Extinction rate of a population with infection, coalescence and death by isolation

Each site of an infinite chain is empty (0) or holds a particle (1). Strings of adjacent sites change as follows:
1 → 0 at rate 1
10 → 11 and 01 → 11 at rate 1 each
11 → 10 and 11 → 01 at rate 2 each
010 → 000 at rate 0.5
Bound the gap α above the empty state: the supremum of the rates at which the mean particle number decays exponentially from every finite start.

Bounds are rounded outwards (lower ones down, upper ones up). The percentage width comes from the printed bounds.

Let [w] count the occurrences of a pattern w, with * for any site, and let a prime denote the expected rate of change. Empty sites can be eliminated, as in [10] = [1] − [11]. Then
[1]′ = 0.5[1] − 5[11] − 0.5[111]
[11]′ = 2[1] − 8[11] + 2[1*1] − 6[111]
[1*1]′ = 2[11] − 3[1*1] − 5[111] + 2[1**1] − 2.5[1*11] − 2.5[11*1] − [1111]
[111]′ = 2[11] + 2[1*1] − 15[111] + [1*11] + [11*1] − 6[1111]

Lower bounds. These equations need not close. It is enough to find a combination F, at least a multiple of the particle number, with F′ ≤ −γF in every finite configuration; then α ≥ γ.
- F = [1] has F′ = 0.5[1] − 5[11] − 0.5[111]. On the configurations 1, 11, 101, 111, 1001, 1011, 1101, 1111, −F′/F is −0.50, 2.00, −0.50, 3.00, −0.50, 1.17, 1.17, 3.50. In general −F′ + 0.5F = 5[11] + 0.5[111] ≥ 0, which does not show decay.
- F = 15[1] − 7[11] = 8[1] + 7[01] has F′ = −6.5[1] − 19[11] − 14[1*1] + 34.5[111]. On the configurations 1, 11, 101, 111, 1001, 1011, 1101, 1111, −F′/F is 0.43, 1.39, 0.90, 1.19, 0.43, 1.38, 1.38, 1.08. In general −F′ − 0.43F = 0.05[1] + 1.51[11] + 20.5[011] + 14[101] ≥ 0, so α ≥ 0.43.
- F = 20[1] − 13[11] − 2[1*1] + 5[111] = 10[1] + 5[01] + 2[001] + 3[010] has F′ = −16[1] + 10[11] − 10[1*1] + 3[111] − 4[1**1] + 10[1*11] + 10[11*1] − 28[1111]. On the configurations 1, 11, 101, 111, 1001, 1011, 1101, 1111, −F′/F is 0.80, 0.81, 1.11, 0.95, 0.90, 0.93, 0.93, 1.28. In general −F′ − 0.8F = 5[111] + 0.4[0011] + 6[0101] + 4[1001] + 5.6[1010] + 12[1111] ≥ 0, so α ≥ 0.8.

Upper bounds. Ending the process once its particles span more than 3 sites only speeds the decay. The shapes 1, 11, 101, 111 then have the generator G = [[−3.5,2,0,0], [6,−8,0,2], [3,0,−7,2], [0,6,5,−13]]. The vector f = (40, 46, 33, 37) has −Gf = (48, 54, 37, 40) ≤ 1.20f, so α ≤ 1.20. Widths 2, 4, 6, 9, 12 with f optimized give 1.62, 1.03, 0.908, 0.8746, 0.87009 (the last in 4 s).

An F with F′ ≥ −γF likewise gives α ≤ γ. Linear programs over the patterns up to each length, verified in integers, give:
length | α ≥ | α ≤ | seconds
1 | fails (≈ −0.50) | 5.00 | 0.2
2 | 0.452 | 2.00 | 0.2
3 | 0.820 | 1.22 | 0.2
4 | 0.859 | 0.998 | 0.2
5 | 0.8678 | 0.925 | 0.3
6 | 0.8690 | 0.896 | 0.7
8 | 0.86938 | 0.8757 | 13

So 0.86938 ≤ α ≤ 0.87009, a width of 0.082% of the upper bound. Of the lengths tried, 2 is the first to prove exponential extinction.